The saturation field of a spin-(½, 3/2) Heisenberg strip with two sites, one pentagon and one hexagon per cell

Each cell n ∈ ℤ has spins aₙ and bₙ of lengths ½ and 3/2 (ħ = 1), and

H = H₀ − h Sᶻ_total, with H₀ = Σₙ [aₙ·aₙ₊₁ + aₙ·bₙ₊₁ + bₙ·aₙ₊₂].

Bracket h_sat, the least h at which the polarized state is a ground state.

Upper bounds are rounded up, after adding a tiny safety margin.

The polarized state has ⟨H₀⟩ = 1/4 + 2 × 3/4 = 1.75 per cell. A magnon (one spin lowered by a step) of momentum k costs an eigenvalue of h + T, where the Hermitian matrix T has

T_aa = −4 + cos k, T_bb = −1, T_ab = 0.5√3 (e^(ik) + e^(−2ik)).

With u = cos k, det(h + T) = h² + uh − 5h − 6u³ + 3.5u + 2.5. This is h(h − 4) at k = 0 and (h − 5)(h − 1) at k = π. Over all k, the largest root in h occurs at k ≈ 0.747π. Below it a magnon lowers the energy, so h_sat ≥ h₁ ≈ 5.302449.

For each spin let ν = s − Sᶻ and β = S⁺/√(2s). Then, summing the quadratic form over sites, H = const + β†(h + T)β + V, with

V = Σₙ [ν(aₙ)ν(aₙ₊₁) + ν(aₙ)ν(bₙ₊₁) + ν(bₙ)ν(aₙ₊₂) + (h − 1) ν(bₙ)(ν(bₙ) − 1)/3].

Every part is nonnegative at h₁, so h_sat = h₁ exactly.

For comparison, H is the sum of the translates of

K = a₂·a₃ + a₂·b₃ + b₁·a₃ − h[(1/2) (aᶻ₂ + aᶻ₃) + (1/3) (bᶻ₁ + bᶻ₂ + bᶻ₃)],

whose polarized state lies below all its states with 1, 2, 3 and 4 magnons beyond h ≈ 6.00000, 4.890, 3.718 and 2.980 respectively (no larger number needs more than the highest of these), so h_sat ≤ 6.00001. Adding to K the best terms that cancel between translates gives 5.30245.

With coupling g on bₙ·aₙ₊₂, the cluster a₁…b₃ confirms each h₁ as h_sat to 0.00001:

g | h₁ | reached at
−1 | 3 | k = π
0.25 | 4 | k = π
0.5 | 4.3810 | k ≈ 0.800π
1.5 | 6.2679 | k ≈ 0.730π
2 | 7.2473 | k ≈ 0.721π
3 | 9.2232 | k ≈ 0.713π